First hole band in a continuum model of twisted bilayer MoTe₂ at 3.7°

Take a moiré period of 5.5 nm and a mass of 0.6 mₑ, rounded so that a wave p = (h, j), in reciprocal vectors 60° apart, costs 110|p|² = 110(h² + hj + j²) meV. Summing over g = (1, 0), (−1, 1), (0, −1), and with illustrative couplings, one valley's holes see −30 Σ cos(g·r + 90°) in layer 1 and −30 Σ cos(g·r − 90°) in layer 2. Tunnelling out of layer 2 multiplies by −9 Σ exp(iq·r), over q = (−1/3, −1/3), (2/3, −1/3), (−1/3, 2/3). Bloch vector k has p = k + G + K in layer 1 and k + G − K in layer 2, with K = (1/3, 1/3). G is any reciprocal vector. With bands E₁(k) ≤ E₂(k) ≤ …, bound the first one's width W and the gap Δ = min E₂ − max E₁, and test whether the band is topological.

Bounds not marked as approximate are rounded outwards (lower ones down, upper ones up), scaled squared distances up and margins down. Percentages and bounds on W and Δ come from the printed numbers.

The potential is at least −78 and the tunnelling at most 27 in norm, so H ≥ 110|p|² − 105. Using that on the waves beyond a cutoff, in the Schur complement, gives a lower matrix to set against Ritz's. At Γ and ±K, combine each wave with its turns by 120°, which takes (1, 0) to (−1, 1), and by 240°, weighted by 1, ωᵐ and ω²ᵐ, with ω = exp(2πi/3). H conserves this rotation index m, and the waves with |p|² ≤ 1/3 give these small matrices:

k | m | layer: diagonal entry | size of coupling | lowest level ≤ | with more waves
Γ | 0 | 1: 110/3 − 30 cos 90° = 110/3; 2: 110/3 − 30 cos 90° = 110/3 | 18 | 18.7 | [16.4, 16.5]
Γ | 1 | 1: 110/3 − 30 cos 210° ≈ 62.65; 2: 110/3 − 30 cos 210° ≈ 62.65 | 9 | 53.7 | [40.4, 40.5]
Γ | 2 | 1: 110/3 − 30 cos 330° ≈ 10.69; 2: 110/3 − 30 cos 330° ≈ 10.69 | 9 | 1.7 | [−2.3, −2.2]
K | 0 | 1: 110/3 − 30 cos 90° = 110/3; 2: 0 | 9√3 | −5.7 | [−16.0, −15.9]
K | 1 | 1: 110/3 − 30 cos 330° ≈ 10.69 | – | 10.7 | [2.6, 2.7]
K | 2 | 1: 110/3 − 30 cos 210° ≈ 62.65 | – | 62.7 | [49.4, 49.5]

Inversion with the layers swapped gives −K the levels of K, with the same m. In the whole zone |k| ≤ 1/√3, and one lower matrix serves for all levels below 10 if the omitted waves lie higher:

waves | omitted waves at least | upper − lower for E₁ and E₂ at the corners
24 | 110(√(13/3) − 1/√3)² − 105 ≈ 144 | up to about 1.4
42 | 110(√(19/3) − 1/√3)² − 105 ≈ 309 | up to about 0.035
72 | 110(√(31/3) − 1/√3)² − 105 ≈ 660 | up to about 0.00015

The symmetry k → −k, the rotations and a mirror with complex conjugation leave 1/12 of the zone, a triangle with corners Γ = (0, 0), M = (1/2, 0) and K = (1/3, 1/3). Cut it into cells, and let μ ≤ E₁ be the lower matrix's least eigenvalue. For any point c, μ − 110|k − c|² is concave in k, so its least value at the corners bounds the whole cell. With rounded entries, four triangles give E₁ ≥ −16.5:

corners | μ there | c | 110 × squared distance to c | least difference
Γ, M, (1/6, 1/6) | −2.3, −12.8, −10.3 | (0.35, 0) | 13.5, 2.5, 3.4 | −15.8
(1/6, 1/6), (1/3, 1/12), K | −10.3, −12.2, −16.0 | (0.32, 0.28) | 6.0, 4.0, 0.5 | −16.5
(1/3, 1/12), (5/12, 1/6), K | −12.2, −14.6, −16.0 | (0.33, 0.28) | 4.2, 1.2, 0.4 | −16.4
(1/3, 1/12), M, (5/12, 1/6) | −12.2, −12.8, −14.6 | (0.43, 0.15) | 2.3, 1.9, 0.1 | −14.7

From above, freeze each cell's lowest state at its centre. Its energy is convex in k, so the corners prove E₁ ≤ 1.1:

corners | frozen state's energy there
Γ, (1/4, 0), (1/12, 1/12) | 1.1, −6.3, −4.5
(1/12, 1/12), (1/4, 0), (1/6, 1/6) | −4.2, −7.2, −9.3
(1/6, 1/6), M, K | −8.8, −9.6, −14.4
(1/4, 0), M, (1/6, 1/6) | −7.5, −11.0, −8.3

E₂ is bounded from below like E₁, after adding to the lower matrix a large multiple of the projector on the centre's lowest state, which has rank one. Conversely, E₁ ≤ −15.9010 at K, E₁ ≥ −2.2910 at Γ and E₂ ≤ −2.4608 at M, so Δ ≤ −0.1698 and W ≥ 13.6100. The slack is the distance to that, as a share of it. Now bisect the worst cell repeatedly, each half keeping its parent's bound if that is better. Here the corner values and distances aren't rounded.

triangles, at most | min E₁ ≥ | max E₁ ≤ | min E₂ ≥ | W ≤ | slack | time
4 | −16.3 | 1.1 | −4.5 | 17.4 | 28% | 0.2 s
16 | −15.9052 | −2.2898 | −2.4930 | 13.6154 | 0.040% | 0.7 s
64 | −15.9052 | −2.2898 | −2.4610 | 13.6154 | 0.040% | 1.6 s

So 13.6100 ≤ W ≤ 13.6154 and −0.1712 ≤ Δ ≤ −0.1698 meV. The bands overlap in energy, so these bounds don't show that band 1 is separate, or decide its Chern number.

As the tunnelling varies from its 9 meV, these are the lowest state's m and the least margin by which it lies below the next:

tunnelling | Γ | K | −K
2 | 2, by 2.3 | 0, by 15 | 0, by 15
5 | 2, by 5.9 | 0, by 16 | 0, by 16
12 | 2, by 14 | 0, by 20 | 0, by 20
30 | 0, by 8.6 | 0, by 37 | 0, by 37

So bands 1 and 2 touch at Γ between 12 and 30.